Ground state of 7 particles with the inverse-cube repulsion 1/r³ in a 3D harmonic trap

7 identical classical particles move in 3 dimensions, each with the energy U = ρ²/2 at distance ρ from the centre. Each of the 21 pairs adds v = 1/r³, with r the straight-line distance. Enclose the lowest energy E₀ over all configurations.

Bounds are rounded outwards (lower ones down, upper ones up). Gaps come from the printed bounds, and shares of the gap are rounded so that they add up.

The tangent in r² at r = 1.84 gives v ≥ 0.40131 − 0.071122r² (rounded outwards). As Σ_pairs r² ≤ 7 Σρ², each particle is left with U − 0.497854ρ² ≥ 0, and E₀ ≥ 8.427.

The best of 600 numerical descents (point group D5h), with its particles grouped by ρ, and with distances and energies from the unrounded positions:
particles | ρ | nearest r | ΣU | Σv within
7 | 1.18 to 1.29 | 1.52 to 1.75 | 5.5633 | 3.7089
The total, verified and rounded up, gives E₀ ≤ 9.273.

Let K(x, x′) = Σ_m K_m(ρ, ρ′) P_m(cos γ), with Legendre polynomials of the angle γ at the centre. If each K_m is a positive semidefinite form in a few functions of ρ, then Σ_ij K, with i = j included, is a sum of squares. Subtracting it and sharing the one-body terms among the pairs gives E₀ ≥ 21 min [v − 2K(x, x′) + W(x) + W(x′)] with W = [U − K(x, x)]/6. With functions adapted to the trial configuration above, a semidefinite program picks K at sampled positions, and the minimum is then bounded rigorously on small cells, and far out by the growth of U. Its dual, the relaxed optimum, is a pair distribution that no configuration need have. The table gives its (uncertified) particle count and mean ρ. Gaps are relative to 7a|v′(a)| = 5.98, with a = 1.52 the median nearest distance.
functions for m = 0, 1, … | relaxed optimum | lower bound | gap | seconds
2 1 | 7 at 1.2 | 8.449 | 14% | 3.9
3 1 1 1 | 7 at 1.19 | 8.837 | 7.3% | 4.0
4 2 1 1 1 | 7 at 1.24 | 9.132 | 2.4% | 4.3
4 3 2 2 1 1 1 | 7 at 1.26 | 9.194 | 1.3% | 4.9
5 3 3 2 2 2 1 1 1 | 7 at 1.26 | 9.195 | 1.3% | 4.9

A harmonic costs nothing on a thin shell where its own sum vanishes. On the trial's largest row, the unrounded angles give Σ_ij P_m(cos γ) = 0, 0.25, 0, 15.02, 12.3, 0.19, 5.64, 11.34 for m = 1 to 8. Of the best kernel's gap of 0.078 (with shares from unrounded values), 33% is the trial's Σ_ij K, led by m = 2 (20%) and m = 7 (13%). Passing from sampled positions to whole cells loses 1%, and the rest is pairs above the minimum.

In all, 9.195 ≤ E₀ ≤ 9.273, a gap of 1.3% against the tangent's 14%.